Grand potential of free fermions on the cubic lattice with axial second neighbours at T = 1

The infinite cubic lattice with axial second neighbours has a site at each integer (r₁,r₂,r₃). Sites that differ by (1,0,0), (0,1,0) or (0,0,1) share a bond of type 1, and those that differ by (2,0,0) share a bond of type 2. Spinless fermions hop with the one-particle matrix h, whose elements are −1 on type 1 and −2 on type 2, at zero chemical potential. With Boltzmann's constant 1, bound W = −T ln 2 − Ω, where Ω is the grand potential per site.

Bounds are rounded outwards (lower ones down, upper ones up), and the gaps between them come from the printed numbers.

Over h's eigenvalues ε, Ω = ⟨ε⟩/2 − T⟨ln 2cosh(ε/2T)⟩. So W is the mean of g(x) = ln cosh((1/2)√x) over the spectrum of x = h². As a sum of T ln(1 + x/ν²) over Matsubara frequencies ν, g has derivatives of alternating sign. The largest absolute row sum of h is 10, so x ≤ 100.

Summing the squares in a row of hᵏ gives the diagonal of h²ᵏ.
h²: 2×2² + 6×1² = 14; h⁴: 14² + 14×4² + 12×2² + 6×1² = 474; h⁶: 2×60² + 6×39² + 2×13² + 35×12² + 2×8² + 18×6² + 24×3² + 4×1² = 22700.

For k = 0, 1, …, the moments mₖ = ⟨xᵏ⟩ begin 1, 14, 474, 22700, 1322874, 87397884, 6287685756, 480360296416. The means of (100 − x)xᵏ begin 86, 926, 24700, 947126, 44889516, 2452102644.

A Gauss, Radau or Lobatto rule replaces the spectrum by a few weighted nodes with the same moments up to order K, fixing none, one or both ends of x's range as nodes. The others are the roots of a polynomial that is orthogonal under the weight which vanishes at those ends. The rule integrates a Hermite interpolant of g, whose remainder has one sign, so rules with a node at 0 give lower bounds and the others upper bounds.
K = 1: Lobatto gives (43/50) g(0) + (7/50) g(100), so W ≥ 0.602.
   Gauss gives g(14), so W ≤ 1.202.
K = 2: Radau gives (139/237) g(0) + (98/237) g(237/7), so W ≥ 0.917.
   Radau gives 0.9638 g(463/43) + (139/3837) g(100) ≈ 0.949 + 0.156, so W ≤ 1.105.
K = 3: Lobatto gives 0.51284 g(0) + 0.47344 g(26.67) + 0.013715 g(100) ≈ 0 + 0.897 + 0.059, so W ≥ 0.956.
   Gauss, from the roots of 139x² − 8032x + 46562, gives 0.8331 g(6.536) + 0.1669 g(51.25) ≈ 0.550 + 0.482, so W ≤ 1.032.
K = 4: Radau, from the roots of 23281x² − 1940109x + 27938069, gives 0.4228 g(0) + 0.50565 g(18.513) + 0.071564 g(64.82) ≈ 0 + 0.7441 + 0.2385, so W ≥ 0.982.
   Radau, from the roots of 316681x² − 14645159x + 66737169, gives 0.76436 g(5.125) + 0.22896 g(41.12) + 0.0066770 g(100) ≈ 0.411 + 0.576 + 0.029, so W ≤ 1.016.

Gaps are relative to the last row's midpoint, W ≈ 0.998, and some odd K are skipped.
K | W ≥ | W ≤ | gap/W
5 | 0.990 | 1.006 | 1.6%
6 | 0.9947 | 1.0019 | 0.72%
7 | 0.9963 | 0.9998 | 0.35%
8 | 0.9973 | 0.9990 | 0.17%
10 | 0.99794 | 0.99834 | 0.040%
12 | 0.998090 | 0.998187 | 0.0097%
14 | 0.998124 | 0.998150 | 0.0026%
These rules and 14 exact moments took 0.2 s. The high-temperature series begins 7/4 − 79/32 + 1135/144 − 178483/5120 ≈ −27.70, with growing terms. Over a range of T, K = 8 gives:
T | W ≥ | W ≤
4 | 0.405015 | 0.405016
2 | 0.690589 | 0.690601
1 | 0.9973 | 0.9990
1/2 | 1.224 | 1.244
1/4 | 1.350 | 1.403

The derivatives of ½√x tanh(√x/2T) and of √x alternate too. At K = 14, the first gives the energy −1.40488 ≤ ⟨H − μN⟩ ≤ −1.40463 per site, hence for the entropy s = (⟨H − μN⟩ − Ω)/T, 0.28639 ≤ s ≤ 0.28667. The second gives −1.556 ≤ Ω ≤ −1.514 at T = 0.